Extended Bose–Hubbard model on the square lattice at fixed chemical potential: moment bootstrap

Each site of the infinite square lattice holds any number of bosons, n = b†b. A site has 4 neighbours.
H = −Σ_⟨ij⟩ (b_i†b_j + h.c.) + (3/2) Σ_⟨ij⟩ n_i n_j + 4 Σ n_i(n_i − 1) − 5 Σ n_i.
Bound e, the lowest energy per site over all particle numbers.

Bounds and proved ranges are rounded outwards (lower ends down, upper ends up). Gaps come from the rounded bounds.

For a first lower bound, dropping (b_i − b_j)†(b_i − b_j) ≥ 0 and n_i n_j ≥ 0 from every bond leaves 4n(n − 1) − 9n on each site. For n = 0, 1, 2, … this convex function starts 0, −9, −10, −3, 12, so e ≥ −10.

Trial states give the upper bounds −3.767 from a mean-field product with ⟨n⟩ = 0.80 and |⟨b⟩| = 0.81; −3.901 from a product of clusters of 4 sites.

The bootstrap works with the moments of a large periodic lattice's ground state, which stays a ground state when averaged over the space group, complex conjugation and the global phase. Let 1 be a neighbour of site 0, and average over the choices. Then
e = −5⟨n⟩ + 4⟨b†²b²⟩ − 4⟨b₀†b₁⟩ + 3⟨n₀n₁⟩.
Minimizing this under constraints that the ground state obeys gives a lower bound. For any operators O, the matrix ⟨O†O′⟩ is positive (positivity), and ⟨[H, O]⟩ = 0 (stationarity). As no O can lower the energy, the matrix G(O, O′) = ½⟨O†[H, O′] + O′†[H, O]⟩ is positive too (stability). For example,
G(b, b) = 5⟨n⟩ − 8⟨b†²b²⟩ + 4⟨b₀†b₁⟩ − 6⟨n₀n₁⟩
G(b†, b†) = −5 + 17⟨n⟩ + 8⟨b†²b²⟩ − 4⟨b₀†b₁⟩ + 6⟨n₀n₁⟩
G(n, n) = 4⟨b₀†b₁⟩
G(b², b²) = 2⟨b†²b²⟩ − 16⟨b†³b³⟩ + 8⟨b₀†²b₀b₁⟩ − 12⟨b₀†²b₁†b₀²b₁⟩
G(b†b², b†b²) = −3⟨b†²b²⟩ − 19⟨b†³b³⟩ − 8⟨b†⁴b⁴⟩ + 8⟨b₀†²b₀b₁⟩ − 6⟨b₀†²b₁†b₀²b₁⟩ + 4⟨b₀†³b₀²b₁⟩ − 6⟨b₀†³b₁†b₀³b₁⟩
G(b†², b†²) = −4 + 112⟨n⟩ + 94⟨b†²b²⟩ + 16⟨b†³b³⟩ − 16⟨b₀†b₁⟩ + 48⟨n₀n₁⟩ − 8⟨b₀†²b₀b₁⟩ + 12⟨b₀†²b₁†b₀²b₁⟩
G(b, b†b²) = −3⟨b†²b²⟩ − 8⟨b†³b³⟩ + 4⟨b₀†²b₀b₁⟩ − 6⟨b₀†²b₁†b₀²b₁⟩

The first rung is positivity for the operators 1, b₀², b₀³, and b, b† and n on site 0 and its 4 neighbours. Later rungs add stationarity and stability, which grow with the moments in use, and these groups of operators with their adjoints (not counting any that the first rung has):
hops (8 operators): b_i†b_j, n_j on bonds at site 0
far (40 operators): b within three steps
two-step (28 operators): b_i†b_k for two-step paths that contain site 0
cubics (42 operators): b_i, n_i b_i, n_i b_j, b_i†b_j² on the hops' bonds
pairs (17 operators): b_i², b_i b_j there
quartics (25 operators): b_i†²b_i², b_i†²b_i b_j, n_i n_j there
integers: ⟨O†(n₀ − m)(n₀ − m − 1)O′⟩ is positive, for m = 0…3 and O of degree 2 or less
Each dual certificate is checked in interval arithmetic. Its residual is controlled by a priori bounds ⟨b†ᵏbᵏ⟩ ≤ 2.2, 2.4, 2.0, 1.9, … for k = 1, 2, …, which follow from G(bᵏ, bᵏ) ≥ 0.

Each row keeps the earlier constraints. Where there was a choice, the first column shows the gap that each candidate would leave, and the best was taken. Gaps to −3.901 are relative to the size of the best trial state's hopping energy, which is 2.66.
gap if added | added | moments | largest matrix | e ≥ | gap | seconds (other candidates excluded)
– | first rung | 9 | 6 | −6.001 | 79% | 0.03
– | stationarity and stability | 21 | 6 | −6.001 | 79% | 0.03
hops 26%, far 79%, two-step 43%, cubics 31%, pairs 79%, quartics 79%, integers 79% | hops | 66 | 14 | −4.580 | 26% | 0.05
far 26%, two-step 21%, cubics 20%, pairs 22%, quartics 20%, integers 25% | cubics | 89 | 26 | −4.428 | 20% | 0.08
far 19%, two-step 17%, pairs 19%, quartics 18%, integers 19% | two-step | 114 | 42 | −4.366 | 17% | 0.1
far 16%, pairs 16%, quartics 13%, integers 16% | quartics | 445 | 67 | −4.254 | 13% | 0.7
far 12%, pairs 13%, integers 13% | far | 868 | 67 | −4.212 | 12% | 2
pairs 12%, integers 11% | integers | 878 | 67 | −4.206 | 11% | 3
– | pairs | 878 | 67 | −4.204 | 11% | 3
The last rung has 59 stationarity equations. Its gap is 17% without stability, 15% without hops, 14% without quartics, 14% without cubics, 13% without two-step, 13% without far, 12% without stationarity, 12% without integers and still 11% without pairs.

Some optimal moments of the first and last rungs follow. They are uncertified, and quantities at an optimum use their unrounded values. Extremizing a moment on the last rung, with the energy held below the best trial state's, proves a range for it. A dash marks a first-rung moment that isn't in e.
moment | first rung | last rung | proved range
⟨n⟩ | 1.00 | 0.83 | 0.68 to 0.94
⟨b†²b²⟩ | 0.00 | 0.24 | 0.10 to 0.40
⟨b₀†b₁⟩ | 1.00 | 0.69 | 0.45 to 0.77
⟨n₀n₁⟩ | 1.00 | 0.57 | 0.30 to 0.79
⟨b†³b³⟩ | – | 0.032 | −0.001 to 0.067
At the last optimum, G(b, b†b²)² ≤ G(b, b) G(b†b², b†b²) reads 0.363² ≤ 1.52 × 0.723. The density is strictly between 0 and 1, which excludes a Mott insulator of integer filling. In all, −4.204 ≤ e ≤ −3.901. Fitted to the last rung's moments, the operator A ≈ b₀ + 0.9n₀b₀ − 0.48 Σ_j b_j + 0.055n₀ Σ_j b_j + 0.17 Σ_j n_j b_j has ⟨A†A⟩ = 0.012 before rounding, against 0.83 for its first term alone, so its square is a nearly tight constraint.

With stationarity, stability, hops, cubics and two-step added, at other chemical potentials:
coefficient of Σ n | e ≥ | trial state's e | ⟨n⟩
−1 | −1.62 | −1.29 | 0.30 to 0.68
−3 | −2.85 | −2.43 | 0.44 to 0.83
−7 | −6.19 | −5.67 | 0.74 to 1.13
−9 | −8.29 | −7.73 | 0.89 to 1.27